One biased qubit and one mode with transverse coupling

With Pauli matrices X, Y, Z and an untruncated oscillator a, in units of a's quantum,
H = 0.1X + 0.25Z + a†a + 1.5X(a + a†).
Bound the ground energy E from below, by sums of squares and by constraints on the ground state's moments.

Bounds are rounded outwards (lower ones down, upper ones up). Gaps and percentages come from the printed numbers, unless stated otherwise.

H is real. A Ritz state with up to 16 quanta gives E ≤ −2.35778218, which is S ≈ 2.09 below the uncoupled level at −0.269. Dropping the square A†A with A = 1.5X + a leaves −2.25 + 0.1X + 0.25Z, so E ≥ −2.5193, a gap of 0.077 S.

Any other squares A†A may be dropped too, if what remains acts on the qubit alone. Letting A combine a, a† and qubit operators of the same symmetry gives −2.3817, closing 85% of that gap. Further terms in A, the best pair first, with the runners-up in brackets:
Za and Za†: −2.3683, 93% closed (in their place, the pair with Xa would reach about −2.3786 and that with iYa −2.3817).
Xa and Xa†: −2.3605, 98% closed (in their place, the pair with iYa would reach about −2.3605).

Pruned and rounded, such a certificate is H = R + Σ Qᵢⱼvᵢ†vⱼ, with Q positive semidefinite and given by its lower triangle:
v = (1, X, iY, a, a†, Za, Za†),
Q = [0.048; 0.05, 1.187; −0.009, −0.13, 1.135; −0.013, 0.727, −0.029, 0.491; 0.013, 0.023, −0.011, 0.002, 0.005; 0.019, −0.011, 0.737, 0.005, 0, 0.495; −0.019, −0.029, 0.013, 0, −0.005, −0.002, 0.009].
Expanding reproduces H's terms with oscillators, here up to adjoints:
Xa: 0.727 + 0.023 + 0.737 + 0.013 = 1.5
a†a: 0.491 + 0.005 + 0.495 + 0.009 = 1
a: −0.013 + 0.013 = 0
iYa: 0.011 − 0.029 + 0.029 − 0.011 = 0
Za: 0.019 − 0.019 = 0
a²: 0.002 − 0.002 = 0
Za†a: 2·0.005 − 2·0.005 = 0
What remains is R = −2.384, so E ≥ −2.384. This short version closes 84% of the first gap.

Allowing every A that is linear in the oscillator is the same as minimizing ⟨H⟩ over moments of degree 2 with all ⟨A†A⟩ ≥ 0, and gives −2.3605. An eigenstate also has ⟨[H, O]⟩ = 0, which that optimum violates. Of the most violated cases, these four gain most, with shares from unrounded bounds:
[H, Za] = −1.5iY − 0.2iYa − Za − 3i(Ya² + Ya†a) has the mean 0.060. Imposed alone, it closes 12% of what is left.
[H, Xa] = −1.5 − Xa + 0.5iYa has the mean 0.013. Imposed alone, it closes 5.8% of what is left.
[H, iYa] = −1.5Z + 0.5Xa − iYa − 0.2Za − 3(Za² + Za†a) has the mean 0.061. Imposed alone, it closes 1.3% of what is left.
[H, Xa²] = −3a − 2Xa² + 0.5iYa² has the mean −0.011. Imposed alone, it closes under 1% of what is left.
A ground state has ⟨O†[H, O]⟩ ≥ 0 as well, since O cannot lower its energy. One case limits the fourth moment:
O = a²: ⟨3Xa†²a + 2a†²a²⟩ ≤ 0.

In the table O runs over the products whose commutator fits the degree, and ⟨Oᵢ†[H, Oⱼ]⟩ is a positive matrix.
constraints | moments | lower bound | gap/S | time
degree 2: squares | 13 | −2.3605 | 0.0013 | 10 ms
and [H, O] | 13 | −2.35790 | 5.6e-5 | 10 ms
and O†[H, O] | 13 | −2.35790 | 5.6e-5 | 20 ms
degree 4: squares alone | 32 | −2.3605 | 0.0013 | 30 ms
and O†[H, O] for O = a² | 32 | −2.35820 | 2.0e-4 | 20 ms
and [H, O] | 32 | −2.357805 | 1.1e-5 | 20 ms
and O†[H, O] | 32 | −2.35778302 | 4.0e-7 | 40 ms
Squares of degree 4 alone gain nothing, as their quartic terms cannot cancel. The solver's residuals are bounded with the ground state's ‖aᵏψ‖ ≤ 1.5ᵏ, which follows from taking those powers for O. Maximizing ⟨H⟩ under the last row's constraints gives E ≤ −2.15 with no trial state.

With ⟨H⟩ held below the Ritz bound, the sixth row encloses these moments of the equal mixture of ground states:
moment | first row's optimum (uncertified) | proved
⟨X⟩ | −0.963 | [−0.9977, −0.9967]
⟨Z⟩ | −0.083 | [−0.0625, −0.0619]
⟨Xa⟩ | −1.491 | [−1.4942, −1.4937]
⟨a²⟩ | 2.236 | [2.2406, 2.2413]
⟨a†a⟩ | 2.230 | [2.238, 2.240]